Gap of a deformed AKLT model on a decorated square lattice

Put a spin 2 on each vertex of degree 4 of the square lattice (the hubs), and 3 spins 1 along each edge. Ω is the valence-bond state with one spin-½ singlet on each bond, and with its amplitudes multiplied by √2 for each spin 1 in the state Sᶻ = 0. H sums, over neighbouring pairs, the projector on their states that never occur in Ω, which is its unique ground state. Bound the gap Δ on all large tori.

All bounds and ranges are rounded outwards (lower limits down, upper ones up). The percentage width comes from the printed bounds.

A star is a hub with ℓ sites on each leg. Its zero-energy states are labelled by a free spin ½ at the end of each leg. Their Gram matrix is the hub's symmetrizer, with each site multiplying its leg's σᶻ by 0 and σˣ, σʸ by −1/2. Normalized to mean 1, it has the eigenvalues
ℓ = 1: 7/10 (×2), 5/6 (×6), 29/30 (×3), 1 (×2), 3/2 (×2), 17/10 (×1)
ℓ = 2: 147/160 (×2), 23/24 (×6), 479/480 (×3), 1 (×2), 9/8 (×2), 187/160 (×1)

Neighbouring stars share 2ℓ − 3 sites. Let δ be the cosine of the least nonzero angle between their zero-energy spaces, which such Gram matrices determine. The projectors P on the stars' excited states obey {P,P′} ≥ −δ(P + P′), and other pairs commute. So ΣP has a gap of at least 1 − 4δ:
ℓ | shared sites b | (1/2)ᵇ, for comparison | δ ≤ | 1 − 4δ ≥ | seconds, including any work on the star's gap below
2 | 1 | 0.500 | 0.506 | −1.024 | 0.1
3 | 3 | 0.125 | 0.126 | 0.496 | 0.3

The star with ℓ = 1 can be diagonalized. Its lowest sectors:
Sᶻ | states | zero modes | next level ≥
0 | 71 | 6 | 0.0707
1 | 65 | 4 | 0.0859
2 | 50 | 1 | 0.165
3 | 31 | 0 | 0.3723
4 | 15 | 0 | 1.1713
Longer legs are glued on one at a time, each sharing one site with the star. Parts with gaps e and e′, whose zero-energy spaces meet at cosine d, have a joint gap of at least [e + e′ − √((e − e′)² + 4ee′d²)]/2. A star's terms add up to at least eP, and no bond lies in more than two stars, so H ≥ (e/2)ΣP.
For ℓ = 3, a leg has e′ ≥ 0.4999. The steps have d ≤ 0.546, 0.529, 0.513, 0.504 and leave e ≥ 0.0474, 0.0331, 0.0239, 0.0176. So Δ ≥ 0.0176 × 0.496/2 ≥ 0.00436.

Upper bound. Act on Ω with Σ(−1)ⁱuᵢOᵢ over the spins 1 of one edge, which by symmetry gives a state orthogonal to it. On that edge and its two hubs, Ω is an unknown mixture within 16 zero-energy states, so the trial energy lies between the extreme eigenvalues of a problem of that size:
O | u | trial energy
Sᶻ | 1, 1, 1 | 0.708 to 0.907
Sᶻ | 1, −1, 1 | 0.342 to 0.901
S⁺ | 1, 1, 1 | 0.276 to 0.431
S⁺ | 5, 4, 5 | 0.278 to 0.424

So the model is gapped, with 0.00436 ≤ Δ ≤ 0.424, a width of 99% of the upper bound.